Weighted cluster bounds for the t–Jz model on the ladder with unequal legs at n = 1/2

Spin-½ electrons move on an infinite one-dimensional lattice with sites A and B in each cell, and the operators c are projected so that no site is doubly occupied. Each cell's bonds, with the far end's cell offset in brackets, are of three types:
  α (one leg): A–A(1), with t = 1, Jz = 0.4
  β (the other leg): B–B(1), with t = 0.5, Jz = 0.1
  γ (rungs): A–B, with t = 0.5, Jz = 0.1
Each site has three bonds.

  H = Σ_bonds [−t T_ij + Jz(Sᶻ_i Sᶻ_j − (1/4) n_i n_j)],

with T_ij = Σ_σ (c†_iσ c_jσ + h.c.), n_i = n_i↑ + n_i↓ and S_i the spin at i. There are n = 1/2 electrons per site, or 1 per cell, with any magnetization, and e is the ground-state energy per site. How well do clusters of 2 to 10 sites bound e from below?

Bounds are rounded outwards (lower ones down, upper ones up). Unless stated otherwise, gaps and percentages come from the printed numbers.

Single bonds. First write H as a sum of two-site operators h.
  α, 1 per cell (1 = A, 2 = A): h = −T_12 + 0.4 Sᶻ_1 Sᶻ_2 − 0.1 n_1 n_2. With N = 0 to 2 electrons the lowest levels are 0, −1 and −0.2.
  β, 1 per cell (1 = B, 2 = B): h = −0.5 T_12 + 0.1 Sᶻ_1 Sᶻ_2 − 0.025 n_1 n_2. The levels are 0, −0.5 and −0.05.
  γ, 1 per cell (1 = A, 2 = B): the same h as β.
The minima add, so e ≥ [−1 − 0.5 − 0.5]/2 = −1.0000.

Upper bounds come from trial states. Uncorrelated sites, filled at random, have energy −0.01875. A Fermi sea with one fixed spin direction on each site (a net spin of 0.25 per site) gives e ≤ −0.5184. Matrix-product states of bond dimension 16, 40 and 100 give e ≤ −0.5471, −0.5540 and −0.5557. A gap is the distance from a lower bound to −0.5557, relative to the energy −0.01875 + 0.5557 ≈ 0.5370 gained over the uncorrelated sites.

Anderson's clusters. Averaging a ground state over the lattice's symmetries keeps its energy and gives equivalent terms equal means. So if a cluster operator h has the same total coefficient, for each type of term, as one cell of H − μ Σ n_i, then 2e − μ = ⟨h⟩, which is at least the lowest level λ of h over all sectors of particle number and Sᶻ. Each bound has its own best μ, and a cluster's means refer to a mixture of the lowest states of h with the right density. Several clusters (I, II, …) may share h, and then their λ add. In equal sharing, each of them counts once for every symmetric copy that it has per cell. The table gives the lower bound on e when each total is shared equally, and when the shares are optimized. Sites are named by position, so B1 is site B of cell 1.
row | sites | shape | bonds | largest sector | equal weights | optimized | gap | seconds
(a) | A0 B0 A1; A0 B0 B1 | path; path | 1α 1γ; 1β 1γ | 6 | −0.8043 | −0.7997 | 45% | 0.1
(b) | A0 B0 A1 B1 | 4-ring | 1α 1β 2γ | 12 | −0.7997 | −0.7997 | 45% | <0.1
(c) | A0 B0 A1 B1 A2 | 4-ring, one dangling site | 2α 1β 2γ | 30 | −0.6776 | −0.6727 | 22% | 0.2
(d) | A0 A1 B1 A2 B2 A3 | 4-ring, two dangling sites | 3α 1β 2γ | 90 | −0.6771 | −0.6623 | 20% | 0.2
(e) | A0 B0 A1 B1 A2 B2 | two 4-rings | 2α 2β 3γ | 90 | −0.6322 | −0.6113 | 10% | 0.3
(f) | A0 A1 B1 A2 B2 A3 A4 | 4-ring, three dangling sites | 4α 1β 2γ | 210 | −0.6673 | −0.6520 | 18% | 1
(g) | A0 B0 A1 B1 A2 B2 A3 | two 4-rings, one dangling site | 3α 2β 3γ | 210 | −0.6213 | −0.6028 | 8.8% | 1
(h) | A0 A1 A2 B2 A3 B3 A4 A5 | 4-ring, four dangling sites | 5α 1β 2γ | 560 | −0.6858 | −0.6516 | 18% | 2
(i) | A0 B0 A1 B1 A2 B2 A3 B3 | three 4-rings | 3α 3β 4γ | 560 | −0.6288 | −0.6008 | 8.4% | 2
(j) | A0 A1 A2 B2 A3 B3 A4 A5 A6 | 4-ring, five dangling sites | 6α 1β 2γ | 1680 | −0.6731 | −0.6489 | 17% | 7
(k) | A0 B0 A1 B1 A2 B2 A3 B3 A4 | three 4-rings, one dangling site | 4α 3β 4γ | 1680 | −0.6067 | −0.5880 | 6.0% | 7
(l) | A0 A1 A2 A3 B3 A4 B4 A5 A6 A7 | 4-ring, six dangling sites | 7α 1β 2γ | 4200 | −0.6712 | −0.6486 | 17% | 17
(m) | A0 B0 A1 B1 A2 B2 A3 B3 A4 B4 | four 4-rings | 4α 4β 5γ | 4200 | −0.5977 | −0.5783 | 4.2% | 17
With equal weights (f), (h), (i), (j) and (l) each lose to some smaller cluster. Optimized, (k) with 9 sites beats every equal-weight row.

Number the sites as listed, from 1. Row (a) has bonds α 13, γ 12 in I and β 23, γ 12 in II. Its optimized weights, at μ = −0.13, round to
  h on I = −T_13 − 0.33 T_12 + 0.4 Sᶻ_1 Sᶻ_3 + 0.05 Sᶻ_1 Sᶻ_2 − 0.1 n_1 n_3 − 0.015 n_1 n_2 + 0.06 n_1 + 0.06 n_3 + 0.02 n_2.
  h on II = −0.5 T_23 − 0.17 T_12 + 0.1 Sᶻ_2 Sᶻ_3 + 0.05 Sᶻ_1 Sᶻ_2 − 0.025 n_2 n_3 − 0.01 n_1 n_2 + 0.01 n_1 + 0.06 n_2 + 0.05 n_3.
With 0, 1, 2, … electrons the lowest levels are about 0.00, −0.995, −0.994, −0.09 on I; 0.00, −0.475, −0.474, 0.05 on II. The proved minima give e ≥ [−0.9951 − 0.4754 − 0.13]/2 ≥ −0.8003. A separate certificate, not shown, has less rounded coefficients, and its own minima over all particle numbers give −0.7997.

Row (d) has bonds α 12 24 46, β 35, γ 23 45. Its optimized weights, at μ = 0.17, round to
  h = −0.57(T_12 + T_46)/2 − 0.43 T_24 − 0.5 T_35 − 0.5(T_23 + T_45)/2 + 0.35(Sᶻ_1 Sᶻ_2 + Sᶻ_4 Sᶻ_6)/2 + 0.05 Sᶻ_2 Sᶻ_4 + 0.1 Sᶻ_3 Sᶻ_5 + 0.1(Sᶻ_2 Sᶻ_3 + Sᶻ_4 Sᶻ_5)/2 − 0.22(n_1 n_2 + n_4 n_6)/2 + 0.12 n_2 n_4 − 0.025 n_3 n_5 − 0.025(n_2 n_3 + n_4 n_5)/2 + 0.01(n_1 + n_6)/2 − 0.18(n_2 + n_4)/2 − 0.17(n_3 + n_5)/2.
The levels are about 0.00, −0.85, −1.37, −1.495, −1.491, −1.21, −0.64. The proved minimum gives e ≥ [−1.4947 + 0.17]/2 ≥ −0.6624. A separate certificate with less rounded coefficients gives −0.6623.

Row (e) has bonds α 13 35, β 24 46, γ 12 34 56. Its optimized weights, at μ = −0.01, round to
  h = −(T_13 + T_35)/2 − 0.5(T_24 + T_46)/2 − 0.17(T_12 + T_56)/2 − 0.33 T_34 + 0.4(Sᶻ_1 Sᶻ_3 + Sᶻ_3 Sᶻ_5)/2 + 0.1(Sᶻ_2 Sᶻ_4 + Sᶻ_4 Sᶻ_6)/2 − 0.13(Sᶻ_1 Sᶻ_2 + Sᶻ_5 Sᶻ_6)/2 + 0.23 Sᶻ_3 Sᶻ_4 − 0.1(n_1 n_3 + n_3 n_5)/2 − 0.025(n_2 n_4 + n_4 n_6)/2 − 0.255(n_1 n_2 + n_5 n_6)/2 + 0.23 n_3 n_4 + 0.12(n_1 + n_5)/2 − 0.11 n_3 + 0.11(n_2 + n_6)/2 − 0.1 n_4.
The levels are about 0.00, −0.86, −1.213, −1.213, −1.212, −0.99, −0.30. The proved minimum gives e ≥ [−1.2127 − 0.01]/2 ≥ −0.6114. A separate certificate with less rounded coefficients gives −0.6113.

Row (i) has bonds α 13 35 57, β 24 46 68, γ 12 34 56 78. In its certificate, at μ = −0.04, h is the sum over rows of the coefficient times the average of the operators.
operators | equal share | mean at equal shares (uncertified) | optimized coefficient, rounded
T_ij on α bonds, total −1:
  T_13, T_57 | 2/3 | 0.80 | −0.48
  T_35 | 1/3 | 0.45 | −0.52
T_ij on β bonds, total −0.5:
  T_24, T_68 | 2/3 | 0.80 | −0.24
  T_46 | 1/3 | 0.38 | −0.26
T_ij on γ bonds, total −0.5:
  T_12, T_78 | 1/2 | 0.45 | −0.05
  T_34, T_56 | 1/2 | 0.41 | −0.45
Sᶻ_i Sᶻ_j on α bonds, total 0.4:
  Sᶻ_1 Sᶻ_3, Sᶻ_5 Sᶻ_7 | 2/3 | −0.01 | 0.27
  Sᶻ_3 Sᶻ_5 | 1/3 | −0.01 | 0.13
n_i n_j on α bonds, total −0.1:
  n_1 n_3, n_5 n_7 | 2/3 | 0.10 | 0.02
  n_3 n_5 | 1/3 | 0.21 | −0.12
Sᶻ_i Sᶻ_j on β bonds, total 0.1:
  Sᶻ_2 Sᶻ_4, Sᶻ_6 Sᶻ_8 | 2/3 | −0.01 | 0.07
  Sᶻ_4 Sᶻ_6 | 1/3 | −0.004 | 0.03
n_i n_j on β bonds, total −0.025:
  n_2 n_4, n_6 n_8 | 2/3 | 0.08 | 0.005
  n_4 n_6 | 1/3 | 0.20 | −0.03
Sᶻ_i Sᶻ_j on γ bonds, total 0.1:
  Sᶻ_1 Sᶻ_2, Sᶻ_7 Sᶻ_8 | 1/2 | −0.05 | −0.22
  Sᶻ_3 Sᶻ_4, Sᶻ_5 Sᶻ_6 | 1/2 | −0.05 | 0.32
n_i n_j on γ bonds, total −0.025:
  n_1 n_2, n_7 n_8 | 1/2 | 0.20 | 0.015
  n_3 n_4, n_5 n_6 | 1/2 | 0.22 | −0.04
n_i on A, total 0.04:
  n_1, n_7 | 1/2 | 0.50 | −0.04
  n_3, n_5 | 1/2 | 0.51 | 0.08
n_i on B, total 0.04:
  n_2, n_8 | 1/2 | 0.50 | −0.02
  n_4, n_6 | 1/2 | 0.49 | 0.06
The levels are about 0.00, −0.69, −1.03, −1.122, −1.162, −1.158, −1.10, −0.82, −0.30. The proved minimum gives e ≥ [−1.1622 − 0.04]/2 = −0.6011. A separate certificate with less rounded coefficients gives −0.6008. Equal weights let ⟨T_24⟩ exceed ⟨T_46⟩ by 0.42, and the optimum brings both to about 0.62.

Reweighting (i) gains 0.0280, or 38% of its gap at equal weights. By the unrounded bounds of separate runs, reweighting only T_ij gives 93% of that gain, only n_i n_j gives 40%, only Sᶻ_i Sᶻ_j gives 1% and only n_i gives under 1%. Reweighting all but T_ij gives 72%, all but n_i n_j gives over 99%, all but Sᶻ_i Sᶻ_j gives 94% and all but n_i gives over 99%.

The gap 0.0451 of (i) splits among the terms of H by the difference of their uncertified means:
term | coefficient per site | mean in the bound | in the best trial state | part of the gap
T_ij on α bonds | −0.5 | 0.644 | 0.576 | 0.034
T_ij on β bonds | −0.25 | 0.617 | 0.537 | 0.020
T_ij on γ bonds | −0.25 | 0.428 | 0.460 | −0.008
n_i n_j on α bonds | −0.05 | 0.164 | 0.186 | −0.001
Five smaller terms, not listed, make up −0.0001.

Result: −0.5783 ≤ e ≤ −0.5557, a gap of 4.2%. The lower bound comes from row (m), by a separate certificate that is not shown. The best mean-field energy found, −0.5184, is too high by 0.0373 to 0.0599.